Band minimum with anisotropic spin–orbit coupling, in an oblique lattice with plane group p2

A spin-½ particle in the infinite plane has H = p² + 0.3 p₁σy − 0.15 p₂σx + V, where p₁ and p₂ are the components of −i∇ along ∇x and across it (on the side of ∇y), and

V = 0.6 C₁ + 0.4 C₂
C₁ = cos x
C₂ = cos(2x − y)

The coordinates are the phases bᵢ·r of the cell's reciprocal basis, so ∇² = ∂x² + 0.5∂x∂y + 1.25∂y², with energies in units of ħ²b₁²/2m. Reciprocal vectors G = (h, j) have integer entries, and |G|² = h² + 0.5hj + 1.25j². Bound its least energy E₁ over all Bloch vectors. Γ is the point k = 0.

Bounds are rounded outwards (lower ones down, upper ones up), and squared distances are rounded up. Percentages come from the printed numbers.

Term by term, V ≥ v = −(0.6×1 + 0.4×1) = −1. First bound E₀, the least energy of p² + V, whose eigenfunction is positive and so fully symmetric.

function | t = p² | mean square
f₁ = 1 | 0 | 1
f₂ = cos x | 1 | 1/2
f₃ = cos(x − y) | 1.75 | 1/2
f₄ = cos 2x | 4 | 1/2
f₅ = cos(2x − y) | 4.25 | 1/2
f₆ = cos(3x − y) | 8.75 | 1/2

C₁f₁ = f₂
C₂f₁ = f₅
Vf₁ = 0.6 f₂ + 0.4 f₅
C₁f₂ = (1/2) f₁ + (1/2) f₄
C₂f₂ = (1/2) f₃ + (1/2) f₆
Vf₂ = 0.3 f₁ + 0.2 f₃ + 0.3 f₄ + 0.2 f₆

Orthogonal to f₁ and f₂, p² + V ≥ t + v ≥ 1.25 − 1 = 0.25. So E = −0.186 is a lower bound if the Schur complement of p² + V − E on f₁ and f₂ is nonnegative. Each other function lowers that by at most the product of its couplings over t + v − E, which leaves [[a, b], [b, c]], with
a = 0.186 − 0.08/3.436 ≥ 0.1627
c = 0.593 − 0.02/0.936 − 0.045/3.186 − 0.02/7.936 ≥ 0.5549
b = 0.3
As a > 0 and ac ≥ b², E₀ ≥ −0.186. From above, f₁ + u f₂ has energy (0.6 u + 0.5 u²)/(1 + 0.5 u²), and u = −0.52 gives E₀ ≤ −0.155. More functions give −0.17944 ≤ E₀ ≤ −0.17943.

Without V the least energy is min [p² − 0.3 |p|] = −0.0225, so E₁ ≥ −1.0225. Multiplying the minimizing spinor plane wave by that eigenfunction gives E₁ ≤ E₀ − 0.0225 ≤ −0.2019. Completing squares, H = (p₁ + 0.15σy)² + (p₂ − 0.075σx)² − 0.028125 + V. A gauge field, even a matrix one, can't bring the kinetic energy below that of the spinor's modulus, so this diamagnetic inequality gives E₁ ≥ E₀ − 0.028125 ≥ −0.2076. Or give a share s of p² to the spin terms and the rest to V, and add the two parts' least energies. These rows include the best of s = 0.1, 0.2, …, 0.9:

s | spin part ≥ | lattice part ≥ | E₁ ≥
0.1 | −0.2250 | −0.1956 | −0.4206
0.3 | −0.0750 | −0.2375 | −0.3125
0.5 | −0.0450 | −0.2999 | −0.3449

V's symmetries, with the spin turned to match, and time reversal leave 1/2 of the zone, a polygon with corners (5/38, −10/19), (−5/38, 10/19), (23/38, −8/19), (15/38, 8/19) and (15/38, −11/19). Keep 138 spinor waves, and use H ≥ p² − 0.3 |p| − 1 on the rest, with |p| ≥ |G| − max |k|, in a Schur complement at energy 0.5, to get a lower matrix. Cut the domain into cells, and let μ be the lower matrix's least eigenvalue at k, which is at most the lowest band there. For any point c, μ − |k − c|² is concave in k, so its least value at the corners bounds the whole cell. With rounded entries, eight triangles give E₁ ≥ −0.2257:

corners | μ there | c | squared distance to c | least difference
(0, 0), (−5/38, 10/19), (15/76, 4/19) | −0.1903, 0.0125, −0.1598 | (0.04, 0.1) | 0.0161, 0.2201, 0.0488 | −0.2086
(5/38, −10/19), (0, 0), (5/19, −1/19) | 0.0125, −0.1903, −0.1947 | (0.14, −0.1) | 0.2291, 0.0251, 0.0209 | −0.2166
(5/38, −10/19), (23/38, −8/19), (5/19, −1/19) | 0.0125, −0.0070, −0.1947 | (0.24, −0.14) | 0.2193, 0.1809, 0.0111 | −0.2068
(5/38, −10/19), (23/38, −8/19), (15/38, −11/19) | 0.0125, −0.0070, −0.0070 | (0.39, −0.47) | 0.0781, 0.0547, 0.0147 | −0.0656
(15/76, 4/19), (−5/38, 10/19), (15/38, 8/19) | −0.1598, 0.0125, −0.0070 | (0.19, 0.22) | 0.0002, 0.1715, 0.1131 | −0.1600
(5/19, −1/19), (0, 0), (15/76, 4/19) | −0.1947, −0.1903, −0.1598 | (0.14, 0.02) | 0.0173, 0.0215, 0.0542 | −0.2140
(5/19, −1/19), (15/76, 4/19), (15/38, 8/19) | −0.1947, −0.1598, −0.0070 | (0.29, 0.05) | 0.0153, 0.0334, 0.2026 | −0.2100
(5/19, −1/19), (23/38, −8/19), (15/38, 8/19) | −0.1947, −0.0070, −0.0070 | (0.41, 0) | 0.0289, 0.2187, 0.2187 | −0.2257

Ritz's value at about (0.150, 0.0005), found by the bisection below, gives E₁ ≤ −0.202014. The slack is the distance to the best upper bound, as a share of E₀ − E₁ ≈ 0.0226. Now bisect the worst cell repeatedly, each half keeping its parent's bound if that is better. Here the corner values and distances aren't rounded.

method | E₁ ≥ | slack | time
diamagnetic | −0.2076 | 25% | –
sharing, s = 0.3 | −0.3125 | 489% | –
three triangles | −0.3393 | 607% | 50 ms
eight triangles | −0.2249 | 101% | 0.2 s
30 triangles | −0.20283 | 3.6% | 0.8 s
120 triangles | −0.202015 | 0.0044% | 3.4 s

So −0.202015 ≤ E₁ ≤ −0.202014. At Γ the band is at least −0.1903, so the minimum isn't there. The spin terms gain between 1.00 and 1.01 times what they do without V. At other couplings:

spin–orbit terms times | E₀ − E₁ | without V | a near-best k
0.5 | [0.0056, 0.0057] | 0.0056 | (0.07, 0.0002)
1 | [0.0225, 0.0226] | 0.0225 | (0.15, 0.0005)
1.5 | [0.0508, 0.0509] | 0.0506 | (0.22, 0.001)